Ground state of 9 logarithmic charges on the interval (0, 1) beside 2 fixed charges

9 classical unit charges move on the interval (0, 1), with the pair energy −ln|x − x′|. Each also has the energy U(x) = −(1/2) ln|x| − 2 ln|x − 1|, from a charge 1/2 fixed at 0 and a charge 2 fixed at 1. Find the lowest energy E₀, and how close small clusters come to it from below.

Bounds are rounded outwards (lower ones down, upper ones up). Gaps come from the printed bounds.

With the order fixed, every term is convex, so the energy lies above its tangent plane and a stationary point is that sector's minimum. Following Stieltjes, let y = Π(x − x_i). The force on x_i from the other mobile charges is y″/(2y′), and must equal U′ = −(1/2)/x − 2/(x − 1). So (x² − x)y″ + (5x − 1)y′ vanishes at all 9 zeros of y, and is a multiple of y. The leading power fixes the factor as 117.

The operator acts as x ↦ 5x − 1, x² ↦ 12x² − 4x, x³ ↦ 21x³ − 9x², x⁴ ↦ 32x⁴ − 16x³, x⁵ ↦ 45x⁵ − 25x⁴, x⁶ ↦ 60x⁶ − 36x⁵, x⁷ ↦ 77x⁷ − 49x⁶, x⁸ ↦ 96x⁸ − 64x⁷, x⁹ ↦ 117x⁹ − 81x⁸. Matching powers from the top, each coefficient is the one before times −27/7, −8/5, −49/57, −1/2, −5/17, −1/6, −3/35, −1/28, −1/117, so y is proportional to the shifted Jacobi polynomial 293930x⁹ − 1133730x⁸ + 1813968x⁷ − 1559376x⁶ + 779688x⁵ − 229320x⁴ + 38220x³ − 3276x² + 117x − 1, with zeros at 0.012, 0.063, 0.15, 0.266, 0.401, 0.546, 0.687, 0.815, 0.918.

The energy needs only symmetric functions. The discriminant Π(x_i − x_j)² is 2¹³·3¹⁸·5⁻⁹·7⁻⁹·11⁷·13⁻⁸·17⁻¹²·19⁻¹⁴, while |y(0)| = 2⁻¹·5⁻¹·7⁻¹·13⁻¹·17⁻¹·19⁻¹ and |y(1)| = 2·7⁻¹·11·13⁻¹·17⁻¹·19⁻¹. So
E₀ = −8 ln 2 − 9 ln 3 + 5 ln 5 + 7 ln 7 − 5.5 ln 11 + 6.5 ln 13 + 8.5 ln 17 + 9.5 ln 19,
which lies between 61.774103 and 61.774104.

Cluster bounds, for comparison. Averaging over all subsets of m charges, E is 72/(m(m − 1)) times the mean energy of a subset in the weaker field tU, with t = (m − 1)/8. The same equation gives a subset's minimum, here for some of the m. The last column is the gap per pair, relative to the unit coupling.
m | t | polynomial | best positions | minimum | factor | lower bound | gap
2 | 1/8 | 91x² − 78x + 3 | 0.04, 0.817 | 0.90090 | 36 | 32.432 | 82%
3 | 1/4 | 1547x³ − 1989x² + 585x − 15 | 0.028, 0.399, 0.858 | 3.78226 | 12 | 45.387 | 46%
4 | 3/8 | 235235x⁴ − 403260x³ + 208962x² − 32604x + 627 | 0.022, 0.236, 0.576, 0.88 | 8.56115 | 6 | 51.366 | 29%
6 | 5/8 | … | 0.016, 0.118, 0.294, 0.512, 0.729, 0.902 | 23.93266 | 12/5 | 57.438 | 12%
8 | 7/8 | … | 0.013, 0.075, 0.182, 0.322, 0.483, 0.646, 0.794, 0.914 | 47.17448 | 9/7 | 60.652 | 3.1%